Bounds on the spread of a π₁ hole in squaric acid

Squaric acid, C₄H₂O₄, has the SMILES O=c1c(O)c(O)c1=O, whose order numbers its heavy atoms. It is held planar, with these (y, z) in Å: O1 (1.89, 1.64), C2 (0.85, 1.03), C3 (0.50, −0.42), O4 (1.23, −1.54), C5 (−0.85, −0.19), O6 (−1.96, −0.93), C7 (−0.69, 1.30), O8 (−1.42, 2.26), H on O4 (2.17, −1.29), H on O6 (−1.72, −1.88). Ĥ is the Coulomb Hamiltonian of 10 π electrons (48 more are frozen) in 8 orbitals: π₁² π₂² π₃² π₄² π₅² of Hartree–Fock (RHF) in cc-pVDZ, and the 3 virtual π combinations closest to the STO-3G space. Its rounded integrals define a finite-basis problem, not the continuum one. Energies are in eV, with totals counted from E(RHF) = −452.058 Eh. The Fock levels are π₁ −18.31 (26% on O4), π₂ −16.73 (45% on O6), π₃ −15.76 (24% on O1), π₄ −14.38 (37% on O8), π₅ −10.18 (26% on C3), π₆ 4.34 (30% on C5), π₇ 4.69 (29% on C7) and π₈ 10.86. Percentages are uncertified weights of orbitals on atoms and, below, of vectors in excitations i → a of the RHF determinant (only the largest are listed).

ψ is the lowest of 1176 ¹A′ states (in Cs). An electron is suddenly removed from π₁. Bound the probability F(t) that the ion is left less than t above ψ, from k Lanczos steps on the normalized hole state. Their diagonal and off-diagonal elements a_k and b_k are fixed by its first 2k energy moments (ψ comes from an untimed, verified diagonalization). Bounds are rounded outwards. Widths are taken from the printed bounds; other table entries, intermediate steps and diagnostics use unrounded values.

The π₁ spin orbital has occupation 0.9928, and its hole spreads over 2352 ²A″ states with mean a₁ = 18.146, against Koopmans' 18.31. The variance, b₁² = 3.773², is 31% π₂ π₅ → π₆, 11% π₁ π₅ → π₇ and 11% π₂ π₅ → π₈. By Cantelli, F(14) ≤ 3.773²/(3.773² + 4.146²) ≈ 0.454 and F(26) ≥ 7.854²/(3.773² + 7.854²) ≈ 0.812.

With a₂ = 29.781 and b₂ = 8.449, the orthonormal polynomials at t = 20 are p₁ = 1.854/3.773 = 0.4914 and p₂ = (−9.781×0.4914 − 3.773)/8.449 = −1.0154. So a line at 20 can hold at most 1/(1 + 0.4914² + 1.0154²) ≈ 0.441. It does so when the Lanczos matrix is extended to 3×3 with the diagonal element 20 − 8.449×0.4914/(−1.0154) ≈ 24.1, which gives the rounded weights 0.5317 at 15.6, 0.4400 at 20 and 0.0283 at 36.4. By the Chebyshev–Markov–Stieltjes inequalities, its weight below t, without and with that line, encloses the true one: F(20) is in [0.531, 0.972]. No gap is needed.

The chain goes on with (a, b) = (35.2, 9.2), (35.9, 15.3), …, and 32 steps take 160 ms. The table bounds F(t), and its last row the most that any cell of a fine partition of the energy axis can hold:
t | k = 1 | k = 2 | k = 4 | k = 8 | k = 16 | k = 32
14 | [0, 0.454] | [0, 0.210] | [0, 0.050] | [0, 0.032] | [0, 0.006] | [0.001, 0.006]
16 | [0, 0.756] | [0, 0.644] | [0, 0.528] | [0, 0.481] | [0, 0.421] | [0.004, 0.072]
17 | [0, 0.916] | [0, 0.916] | [0.067, 0.863] | [0.133, 0.838] | [0.288, 0.787] | [0.585, 0.636]
18 | [0, 0.999] | [0.094, 0.960] | [0.429, 0.889] | [0.512, 0.866] | [0.581, 0.839] | [0.609, 0.815]
19 | [0.048, 1] | [0.338, 0.968] | [0.606, 0.908] | [0.658, 0.887] | [0.696, 0.870] | [0.790, 0.842]
20 | [0.194, 1] | [0.531, 0.972] | [0.687, 0.927] | [0.723, 0.908] | [0.762, 0.890] | [0.816, 0.863]
22 | [0.510, 1] | [0.727, 0.980] | [0.766, 0.964] | [0.795, 0.945] | [0.835, 0.919] | [0.856, 0.894]
26 | [0.812, 1] | [0.855, 0.995] | [0.877, 0.990] | [0.894, 0.984] | [0.909, 0.976] | [0.926, 0.964]
any one line | ≤ 1 | ≤ 0.95 | ≤ 0.84 | ≤ 0.80 | ≤ 0.68 | ≤ 0.61

Diagonalization (uncertified) finds the main lines 0.49 at 16.25 (43% π₁ hole), 0.12 at 16.30 (54% π₅² → π₆), 0.20 at 18.02 (20% π₅² → π₇) and 0.037 at 19.84 (45% π₄ π₅ → π₆). The widest interval left, at t = 18, is 0.02 eV from the line at 18.02. No line has half the weight, but 32 steps do not prove it.

For each hole, the same bounds on F at a window's two ends bound the weight in it:
hole | occupation | a₁ | b₁ | k | heaviest Ritz line | window | weight in it
π₁ | 0.993 | 18.15 | 3.77 | 32 | 0.606 at 16.26 | 14 to 18 | [0.604, 0.813]
π₂ | 0.998 | 16.44 | 4.13 | 32 | 0.842 at 15.22 | 13 to 17 | [0.911, 0.914]
π₃ | 0.981 | 16.23 | 4.01 | 32 | 0.609 at 13.93 | 12 to 16 | [0.608, 0.637]
π₄ | 0.972 | 15.23 | 4.44 | 32 | 0.707 at 12.88 | 11 to 15 | [0.706, 0.712]
π₅ | 0.969 | 10.51 | 4.15 | 32 | 0.945 at 9.56 | 8 to 12 | [0.944, 0.945]